Lower bounds from smaller clusters, for p π⁺ p̄ π⁻

Four point charges move in continuous three-dimensional space, with H = Σ pᵢ²/2mᵢ + Σᵢ<ⱼ qᵢqⱼ/rᵢⱼ and ħ = 1. Particles 1 to 4 are p, p̄, π⁺, π⁻, with charges +1, −1, +1, −1 and masses 8.88, 8.88, 1.321, 1.321 in muon masses, so that energies are in muonic hartree. Only Coulomb forces act, and nothing decays. E is the bottom of the spectrum, at zero total momentum. Labels such as 12 name groups of particles. Bound E by splitting H.

Bounds are rounded outwards (lower ones down, upper ones up), with each ν in the sums over pairs rounded down. Gaps, and percentages of them, come from the printed numbers.

If H is split into pieces, E is at least the sum of their ground energies. An attraction −g/r with kinetic energy νk²/2, where the momentum k is conjugate to the separation, has the ground energy −g²/(2ν). An isolated pair has ν = 1/mᵢ + 1/mⱼ:
attracting pairs | g | ν | energy alone
12 | 1 | 1/8.88 + 1/8.88 | −2.22
14, 23 | 1 | 1/8.88 + 1/1.321 | −0.5750
34 | 1 | 1/1.321 + 1/1.321 | −0.3303

Drop the repulsions (13, 24) and divide each particle's kinetic energy equally among its attractions. Rounded down, the pairs get ν₁₂ = 0.1126; ν₁₄ = ν₂₃ = 0.4348; ν₃₄ = 0.7570, so E ≥ −½[1/0.1126 + 2 × 1/0.4348 + 1/0.7570] ≥ −7.4010. Better, particle 1 gives all to 12; 2 gives all to 12; 3 gives 0.67 to 23 and 0.33 to 34; 4 gives 0.67 to 14 and 0.33 to 34. Then ν₁₂ = 0.2252; ν₁₄ = ν₂₃ = 0.5071; ν₃₄ = 0.4996, and E ≥ −½[1/0.2252 + 2 × 1/0.5071 + 1/0.4996] ≥ −5.1931.

At zero total momentum p₁ can be eliminated, and any combination Σcₙpₙ with cⱼ − cᵢ = 1 (and c₁ = 0) is conjugate to the separation of i and j. A semidefinite program picks
k₁₂ = p₂ + 0.587p₃ + 0.413p₄, ν₁₂ = 0.221
k₁₄ = 0.052p₂ + 0.234p₃ + p₄, ν₁₄ = 0.622
k₂₃ = −0.052p₂ + 0.948p₃ + 0.182p₄, ν₂₃ = 0.622
k₃₄ = −0.014p₂ − 0.507p₃ + 0.493p₄, ν₃₄ = 0.776
To three decimals, Σνk² is 0.225p₂² + 0.869p₃² + 0.869p₄² + 0.224p₂·p₃ + 0.225p₂·p₄ + 0.225p₃·p₄, and twice the kinetic energy is 0.225p₂² + 0.87p₃² + 0.87p₄² + 0.225p₂·p₃ + 0.225p₂·p₄ + 0.225p₃·p₄. Unrounded, the latter minus the former is positive semidefinite. So E ≥ −½[1/0.221 + 2 × 1/0.622 + 1/0.776] ≥ −4.5145.

A triple can also keep part of a repulsion. Each takes a positive part of the kinetic form, which fixes its three ν (rounded here, with their shares of the isolated values; the rest of each is spent in triples that lack that pair). Its energy is at least inf (hφ)/φ for its Hamiltonian h and any φ > 0 (Barta). Here log φ is a polynomial of 255 terms in compactified distances, and Bernstein expansions verify the infimum. With optimized shares:
124 (and likewise 123): potential −0.5/r₁₂ − 0.88/r₁₄ + 0.87/r₂₄, with ν₁₂ = 0.1126 (50%), ν₁₄ = 0.3488 (40%), ν₂₄ = 0.1332 (15%). Its pair 12 alone would have −1.110, and the triple is above −1.11658.
234 (and likewise 134): potential −0.12/r₂₃ − 0.5/r₃₄ + 0.13/r₂₄, with ν₂₃ = 0.2691 (31%), ν₃₄ = 0.7567 (50%), ν₂₄ = 0.1306 (15%). Its pair 34 alone would have −0.1652, and the triple is above −0.16648.
So E ≥ −2 × 1.11658 − 2 × 0.16648 ≥ −2.5662.

Alternatively, keep all six forces. At each distance R of its nuclei, a hydrogen molecule's electrons lie above the clamped curve W(R), which includes 1/R and is bounded below separately. Let −ε(s) be the resulting lower bound on the nuclear motion sk²/2 + W, so that ε(0) = 1.1746. Let 2 and 4 play the molecule's electrons, with an inverse mass of at least a = 0.1126, and keep only the relative motion of 1 and 3, whose inverse masses, rounded down, add up to ν = 0.8696. Scaling gives s = ν/a ≥ 7.7, and E ≥ −ε/a = −1.0118/0.1126 ≥ −8.9858. Better, give a share θ of the whole potential to this molecule, with a = 0.1126, and the rest to a second, of opposite charges, in which 1 and 3 play the electrons, with inverse mass b = 0.1126. What is left lets the nuclei vibrate with s = (0.8696 − 2b)/a ≥ 5.7 and (0.8696 − 2a)/b ≥ 5.7. So E ≥ −1.0118θ²/a − 1.0118(1 − θ)²/b, whose maximum, near θ = 0.500, is at least −4.4929. The value ε = 1.0118 isn't set by the well, but is all that is proved about W beyond R = 170.

From above, the separately calculated fragments 12 + 34 give E ≤ −2.5502, which 200 correlated Gaussians don't improve. Relative to that energy:
pieces | E ≥ | gap | seconds
pairs, equal shares | −7.4010 | 190% | –
pairs, tuned shares | −5.1931 | 104% | –
pairs, mixed momenta | −4.5145 | 77% | 0.02
triples | −2.5662 | 0.63% | 39
one hydrogen molecule | −8.9858 | 252% | –
two hydrogen molecules | −4.4929 | 76% | –
Thus −2.5662 ≤ E ≤ −2.5502, from the row for triples. Triples close 99% of the gap that pairs leave.

The rest is uncertified. The triples' own trial energies add up to −2.5506, so up to about 98% of their gap comes from bounding them, and the rest from the splitting. With the repulsions dropped, the best triples would give about −4.43. The last column is the loss, relative to |E|, of the best splitting without that triple and its copies.
triple | loss without it
124 (×2) | 35%
234 (×2) | 0.63%